The lowest band of a two-dimensional electron in a reversing magnetic field

H = −∂²/∂x² + (−i∂/∂y − A(x))² + V(x) acts in the continuum plane. The field B = A′ is 1 for x < 0, −0.5 for 0 < x < 1, −1 for 1 < x < 2.5 and 1 for x > 2.5, and A(0) = 0. V is 0.5 for 1 < x < 2.5, and otherwise 0. Enclose E, the bottom of the spectrum.

Bounds are rounded outwards (lower ones down, upper ones up), and the least values of G and the parabolas' minima are rounded down. Gaps come from the printed numbers.

Here A = x, −½x, −x + 0.5 and x − 4.5 in turn. For ψ = e^(iky)f(x), the potential for f is (A − k)² + V, with lowest level E(k). The commutator of the two velocities gives H ≥ B + V ≥ −0.5. Keeping some kinetic energy, H ≥ −0.8775∂²/∂x² + 0.35B + V, a potential with steps 0.35, −0.175, 0.15 and 0.35 whose spectrum starts above 0.233.

From above, take f = 15 + 2x − x² on −3 < x < 5, and 0 elsewhere.
x | ∫f² | ∫f′² | ∫Af² | ∫A²f²
−3 to 0 | 1503/5 | 84 | −2619/10 | 12069/35
0 to 1 | 3683/15 | 4/3 | −3761/60 | 8849/420
1 to 2.5 | 55923/160 | 9/2 | −271461/640 | 2592213/4480
2.5 to 5 | 18875/96 | 485/6 | −32625/128 | 342375/896
The best k is ⟨A⟩ ≈ −0.91885, with energy 0.1563 + 1.2146 − 0.8443 + 0.1600 (the last from V), so E ≤ 0.687.

At k = −0.6, for any continuous F, expanding ∫(f′ + Ff)² ≥ 0 bounds E(k) by the least of G = F′ − F² + (A + 0.6)² + V.
x | F | G | least
below −1.5 | 0.23 + 0.9x | 1.2071 + 0.786x + 0.19x² | 0.394
−1.5 to −1 | 0.14 + 0.84x | 1.1804 + 0.9648x + 0.2944x² | 0.395
−1 to −0.5 | 0.02 + 0.72x | 1.0796 + 1.1712x + 0.4816x² | 0.390
−0.5 to 0 | −0.08 + 0.52x | 0.8736 + 1.2832x + 0.7296x² | 0.414
0 to 0.5 | −0.08 + 0.28x | 0.6336 − 0.5552x + 0.1716x² | 0.398
0.5 to 1 | −0.18 + 0.48x | 0.8076 − 0.4272x + 0.0196x² | 0.400
1 to 1.5 | 0.3 | 1.62 − 2.2x + x² | 0.410
1.5 to 2 | 0.54 − 0.16x | 1.2584 − 2.0272x + 0.9744x² | 0.410
2 to 2.5 | 1.9 − 0.84x | −2.74 + 0.992x + 0.2944x² | 0.421
2.5 to 3 | 0.5 − 0.28x | 14.68 − 7.52x + 0.9216x² | 0.414
above 3 | −2.14 + 0.6x | 11.2304 − 5.232x + 0.64x² | 0.537
So E(−0.6) ≥ 0.390, against an uncertified estimate of 0.591.

Outside −4.5 ≤ k ≤ 2.5, |A − k| ≥ 2.5 for 0 ≤ x ≤ 2.5. Any zero of A − k then has 2.5 magnetic lengths of uniform field on each side. Cut out with Neumann ends, that oscillator starts above 0.98|B|, and the potential is higher everywhere else, so E(k) ≥ 0.98. In between, E(k) − k² is a minimum of functions linear in k, so it's concave and lies above its chords. Fine step potentials bound E(k) at each node:
k | E(k) ≥ | parabola below E back to the last node (rounded) | its minimum
−4.5 | 0.999 | – | –
−3.6 | 0.999 | k² + 8.1000k + 17.1990 | 0.796 at −4.05
−2.7 | 0.999 | k² + 6.3000k + 10.7190 | 0.796 at −3.15
−1.7 | 0.911 | k² + 4.3120k + 5.3514 | 0.703 at −2.16
−1 | 0.641 | k² + 2.3143k + 1.9553 | 0.616 at −1.16
−0.77 | 0.600 | k² + 1.5917k + 1.2327 | 0.599 at −0.80
−0.7 | 0.593 | k² + 1.3700k + 1.0620 | 0.593 at −0.7
−0.6 | 0.591 | k² + 1.2800k + 0.9990 | 0.589 at −0.64
−0.3 | 0.653 | k² + 1.1067k + 0.8950 | 0.588 at −0.55
0 | 0.846 | k² + 0.9433k + 0.8460 | 0.653 at −0.3
0.7 | 0.999 | k² − 0.4814k + 0.8460 | 0.788 at 0.24
1.6 | 0.999 | k² − 2.3000k + 2.1190 | 0.796 at 1.15
2.5 | 0.999 | k² − 4.1000k + 4.9990 | 0.796 at 2.05
The weakest stretch, −0.6 to −0.3, gives E ≥ 0.588.

Finite elements at k = −0.626 give E ≤ 0.590725. Adding nodes where the bound is weakest, with each E(k) bounded to five places:
nodes | weakest k | lower | gap/max abs(B) | seconds
2 | −1.00 | −12 | 13 | 0.9
4 | 0.70 | −2.3 | 2.9 | 1
7 | 1.60 | 0.18 | 0.41 | 2
11 | −0.58 | 0.577 | 0.014 | 3
16 | −0.63 | 0.590629 | 9.6e-5 | 5
With 16 nodes, the parabolas stay above the unrounded upper bound outside [−0.7, −0.6], so any minimizing k lies there.

At k = −0.626, ⟨x⟩ ≈ 0.36, ⟨(A − k)²⟩ ≈ 0.265 and E″ ≈ 1.0, and the regions hold 0.42598, 0.33072, 0.17745 and 0.06585 of the state (uncertified). The band dips at least 0.409 below the bulk Landau level 1.